Freezing one spin at a time: a lower bound for a C₁₅H₁₁ anion with one hexagon and two heptagons in the Hubbard model

The neutral parent is C₁₅H₁₁, with the SMILES [CH]1C=CC=C2C=CC=Cc3cccc1c32. Its 15 carbons, numbered in that order, have one π orbital each, and the 17 bonds are 1–2–…–15, 1–14, 5–15 and 10–15. The Hamiltonian is H = −t Σ hᵢⱼ + U Σ nᵢ↑nᵢ↓, where hᵢⱼ = Σσ (c†ᵢσ cⱼσ + h.c.) hops along a bond. Here t = 1 and U = 3, so energies are in units of t.

We bound E₀, the lowest energy of this finite lattice model with 16 π electrons, from below using only 15×15 matrices.

Bounds are rounded outwards (lower ones down, upper ones up), unless marked “about”. Gaps and percentages come from the printed numbers.

The Hückel levels are −2.426, −1.804, −1.802, −1.322, −1.247, −1.107, −0.445, 0.306, 0.445, 0.635, 1.247, 1.378, 1.802, 1.978 and 2.362, so 16 free electrons close a shell below a gap of 0.139. Minimizing the one-body part and the interaction separately gives about −16.69. From above, the best determinant found, which breaks spin symmetry with |n↑ − n↓| up to 0.64, gives −7.539 and a matrix-product state of bond dimension 200 gives E₀ ≤ −9.013, a correlation energy of 1.474.

Every multiplet has a state with eight electrons of each spin. Write H = H↑ + H↓, where H↑ has the up spins' one-body terms and half of the interaction. The down electrons don't move in H↑ (a Falicov–Kimball model), so its minimum is found by freezing them on eight atoms, raising those by 1.5, and filling the lowest eight levels. H↓ has the same minimum. There are 6,435 patterns, in 3,255 symmetry classes, and all were bounded in interval arithmetic in 0.4 s. These are the lowest eight and the highest two. A bond is cut if just one of its ends holds a frozen electron.

frozen on | equivalent patterns | bonds cut | moving electrons there | energy ≥
{2, 4, 5, 6, 8, 10, 12, 14} | 1 | 15 | 2.46 | −5.1690
{2, 4, 6, 8, 10, 12, 14, 15} | 1 | 15 | 2.48 | −5.1490
{2, 4, 6, 8, 10, 11, 12, 14} | 2 | 14 | 2.50 | −5.1401
{2, 3, 4, 6, 8, 10, 12, 14} | 2 | 14 | 2.48 | −5.1231
{1, 2, 4, 6, 8, 10, 12, 14} | 2 | 14 | 2.49 | −5.0954
{2, 3, 4, 5, 8, 10, 12, 14} | 2 | 13 | 2.48 | −5.0770
{1, 2, 3, 5, 8, 10, 12, 14} | 2 | 13 | 2.47 | −5.0624
{1, 2, 3, 5, 7, 10, 12, 14} | 2 | 13 | 2.46 | −5.0621
{1, 2, 3, 4, 5, 6, 7, 8} | 2 | 3 | 3.00 | −4.1676
{1, 2, 3, 4, 6, 7, 8, 9} | 1 | 4 | 2.94 | −4.1338

With {2, 4, 5, 6, 8, 10, 12, 14} frozen, the filled levels are −1.735, −1.202, −1.055, −0.705, −0.698, −0.500, −0.122 and 0.848, and the next is 1.622. Before rounding, the filled levels add up to the table's first energy, so E₀ ≥ 2×(−5.1690) = −10.3380. That closes 83% of the distance from −16.69 to the upper bound and leaves 90% of the correlation energy.

Nothing yet makes the frozen and the moving electrons share one density, as the two spins do at Sᶻ = 0 in any multiplet. Adding Σ wᵢ(nᵢ↑ − nᵢ↓) to H↑ and subtracting it from H↓ leaves H unchanged, and keeps the halves mirror images. A moving electron now pays wᵢ and a frozen one −wᵢ. The table gives mean densities per spin and atom for the pattern above, each rounded on its own, and tuned values of w, with w₁ = 0.

equivalent atoms | frozen | moving | trial state | w
1, 9 | 0 | 0.81 | 0.54 | 0
2, 8 | 1 | 0.23 | 0.53 | −0.02
3, 7 | 0 | 0.79 | 0.54 | 0
4, 6 | 1 | 0.33 | 0.54 | −0.02
5 | 1 | 0.53 | 0.54 | −0.04
10, 14 | 1 | 0.28 | 0.53 | −0.07
11, 13 | 0 | 0.78 | 0.54 | −0.03
12 | 1 | 0.25 | 0.52 | −0.04
15 | 0 | 0.78 | 0.52 | −0.04

lowest patterns now | bonds cut | filled levels' sum ≥ | Σw over the pattern | energy ≥
{2, 3, 4, 6, 8, 10, 12, 14} | 14 | −5.3038 | −0.26 | −5.0438
{2, 4, 5, 6, 8, 10, 12, 14} | 15 | −5.3397 | −0.3 | −5.0397
{1, 3, 5, 7, 9, 10, 12, 15} | 13 | −5.2225 | −0.19 | −5.0325
{2, 4, 6, 8, 10, 11, 12, 14} | 14 | −5.3209 | −0.29 | −5.0309
{2, 4, 6, 8, 10, 12, 14, 15} | 15 | −5.3296 | −0.3 | −5.0296
{1, 3, 5, 7, 9, 10, 11, 13} | 14 | −5.1976 | −0.17 | −5.0276

So E₀ ≥ 2×(−5.0438) = −10.0876, and the gap shrinks by 19%, to 73% of the correlation energy. For other U and electron numbers N the same steps give:

U | N | a lowest pattern at w = 0 | bonds cut | E₀ ≥ | with tuned w | E₀ ≤ (determinant)
−4 | 16 | {1, 3, 5, 7, 9, 11, 13, 15} | 16 | −42.741 | −42.429 | −39.529
0.5 | 16 | {2, 4, 6, 8, 10, 11, 12, 14} | 14 | −17.801 | −17.682 | −17.543
2 | 16 | {2, 4, 5, 6, 8, 10, 12, 14} | 15 | −12.972 | −12.753 | −11.226
4 | 16 | {2, 4, 5, 6, 8, 10, 12, 14} | 15 | −8.028 | −7.758 | −4.686
8 | 16 | {2, 4, 5, 6, 8, 10, 12, 14} | 15 | −0.766 | −0.560 | 2.774
16 | 16 | {1, 3, 5, 8, 10, 12, 14, 15} | 12 | 9.613 | 9.815 | 12.643
3 | 14 | {1, 3, 7, 9, 11, 13, 15} | 15 | −13.543 | −13.327 | −10.813
3 | 18 | {2, 5, 8, 10, 11, 12, 13, 14, 15} | 8 | −5.505 | −5.077 | −2.787